Testing second-order perturbation theory for a quartic potential in three dimensions

(a) A particle in three dimensions has H = −∇² + V with V = r⁴/5 (ħ²/2m = 1). E₀ is its lowest energy with angular momentum ℓ = 1. Let C be the energy through second order in P = r⁴/5 − r². First order is too high and the second-order term is negative, which suggests E₀ ≥ C. Prove or refute this.
(b) As in (a), with ℓ = 3.

Bounds are rounded outwards (lower ones down, upper ones up), and in the proof C is rounded towards E₀. Gaps and percentages come from the rounded numbers as printed.

(a) Writing ψ = rYf(r), with Y a spherical harmonic, makes f a radial function in 5 dimensions, with ∇²f = f″ + 4f′/r and weight r⁴.

Without P the state is φ = e^(−r²/2), at energy 5. Averaging over the normalized φ², ⟨rⁿ⁺²⟩/⟨rⁿ⟩ = (n + 5)/2, so ⟨r²⟩ = 5/2, ⟨r⁴⟩ = 35/4, ⟨r⁶⟩ = 315/8 and ⟨r⁸⟩ = 3465/16. Then the first order is ⟨r⁴/5 − r²⟩ = 7/4 − 5/2 = −3/4. The correction gφ solves −∇²g + 2rg′ = −r⁴/5 + r² − 3/4, and matching powers gives g = 3r²/40 − r⁴/40. The second order is
  ⟨g(P + 3/4)⟩ = ⟨−r⁸/200 + r⁶/25 − 3r⁴/32 + 9r²/160⟩ = −693/640 + 63/40 − 105/128 + 9/64 = −3/16
so C = 5 − 3/4 − 3/16 = 65/16 = 4.0625.

For real W(r), integrating ‖f′ + Wf‖² by parts gives H = A†A + U, with A = d/dr + W and U = V + div W − W², where div W = W′ + 4W/r (it is enough to treat f that vanish near r = 0). As A†A ≥ 0, E₀ ≥ inf U, and a number lies under U if the difference can be written with no negative term. With W = kr² + br + a, U = (1/5 − k²)r⁴ − 2bkr³ − (2ak + b²)r² + (6k − 2ab)r + 5b − a² + 4a/r, and inf U is largest near a = 0.202, b = 0.397 and k = 0.337. For W = 7r²/20 + 7r/20 + 1/4,
  div W = 21r/10 + 7/4 + 1/r and W² = 49r⁴/400 + 49r³/200 + 119r²/400 + 7r/40 + 1/16
  U = 31r⁴/400 − 49r³/200 − 119r²/400 + 77r/40 + 27/16 + 1/r
  r(U − 103/25) = 31r⁵/400 − 49r⁴/200 − 119r³/400 + 77r²/40 − 973r/400 + 1 = (r − 2)²[(r − 1)²(31r/400 + 17/80) + 3r²/400] + (1/16)(r − 77/50)² + 71/40000 ≥ 0
so E₀ ≥ 103/25 = 4.12. That exceeds C, so the claim is true here.

Upper bound. The mean energy of any trial state is at least E₀. The state f = e^(−ar²/2) has ⟨rⁿ⁺²⟩/⟨rⁿ⟩ = (n + 5)/(2a), and kinetic energy 5a/2. So ⟨H⟩ = 5a/2 + 7/(4a²), which has a minimum near a = 1.12, and a = 7/6 gives E₀ ≤ 35/12 + 9/7 = 353/84 < 4.2024.

A more flexible state does better. Take f = (1 + 2r²/5)φ with φ = e^(−3r²/4), so that f′/φ = −3r³/5 − 7r/10. Averaging over the normalized φ², ⟨rⁿ⁺²⟩/⟨rⁿ⟩ = (n + 5)/3, so ⟨r²⟩ = 5/3, ⟨r⁴⟩ = 35/9, ⟨r⁶⟩ = 35/3 and ⟨r⁸⟩ = 385/9. Then
  norm = ⟨4r⁴/25 + 4r²/5 + 1⟩ = 28/45 + 4/3 + 1 = 133/45
  kinetic = ⟨9r⁶/25 + 21r⁴/25 + 49r²/100⟩ = 21/5 + 49/15 + 49/60 = 497/60
  potential = ⟨4r⁸/125 + 4r⁶/25 + r⁴/5⟩ = 308/225 + 28/15 + 7/9 = 301/75
and E₀ ≤ (497/60 + 301/75)/(133/45) = 1581/380 < 4.1606.

So 4.1200 ≤ E₀ ≤ 4.1606, a gap of 0.98% of the height above the bottom of the well. Numerically (uncertified) E₀ ≈ 4.15704. On the same scale the lower bound misses it by 0.89%, and the upper bounds 4.2024 and 4.1606 by 1.1% and 0.086%. C = 4.0625 lies below the numerical E₀ by 2.3% of that scale.

(b) Writing ψ = r³Yf(r), with Y a spherical harmonic, makes f a radial function in 9 dimensions, with ∇²f = f″ + 8f′/r and weight r⁸.

Without P the state is φ = e^(−r²/2), at energy 9. Averaging over the normalized φ², ⟨rⁿ⁺²⟩/⟨rⁿ⟩ = (n + 9)/2, so ⟨r²⟩ = 9/2, ⟨r⁴⟩ = 99/4, ⟨r⁶⟩ = 1287/8 and ⟨r⁸⟩ = 19305/16. Then the first order is ⟨r⁴/5 − r²⟩ = 99/20 − 9/2 = 9/20. The correction gφ solves −∇²g + 2rg′ = −r⁴/5 + r² + 9/20, and matching powers gives g = −r⁴/40 − r²/40. The second order is
  ⟨g(P − 9/20)⟩ = ⟨−r⁸/200 + r⁶/50 + 29r⁴/800 + 9r²/800⟩ = −3861/640 + 1287/400 + 2871/3200 + 81/1600 = −747/400
so C = 9 + 9/20 − 747/400 = 3033/400 < 7.583.

For real W(r), integrating ‖f′ + Wf‖² by parts gives H = A†A + U, with A = d/dr + W and U = V + div W − W², where div W = W′ + 8W/r (it is enough to treat f that vanish near r = 0). With W = ar, U = r⁴/5 − a²r² + 9a, and inf U is largest near a = 1.22. For W = 4r/3,
  div W = 12 and W² = 16r²/9
  U = r⁴/5 − 16r²/9 + 12
  U − 652/81 = r⁴/5 − 16r²/9 + 320/81 = (1/5)(r² − 40/9)² ≥ 0
so E₀ ≥ 652/81 > 8.049. That exceeds C, so the claim is true here.

Upper bound. Take f = φ = r^(3/4) e^(−3r²/4), so that f′/φ = 3/(4r) − 3r/2. Averaging over the normalized φ², ⟨rⁿ⁺²⟩/⟨rⁿ⟩ = (2n + 21)/6, so ⟨1/r²⟩ = 6/17, ⟨r²⟩ = 7/2 and ⟨r⁴⟩ = 175/12. Then
  kinetic = ⟨9r²/4 − 9/4 + 9/(16r²)⟩ = 63/8 − 9/4 + 27/136 = 99/17
  potential = ⟨r⁴/5⟩ = 35/12
and E₀ ≤ 99/17 + 35/12 = 1783/204 < 8.741.

So 8.049 ≤ E₀ ≤ 8.741, a gap of 7.9% of the height above the bottom of the well. Numerically (uncertified) E₀ ≈ 8.7273. On the same scale the lower bound misses it by 7.8%, and the upper by 0.16%. C = 7.5825 lies below the numerical E₀ by 13% of that scale.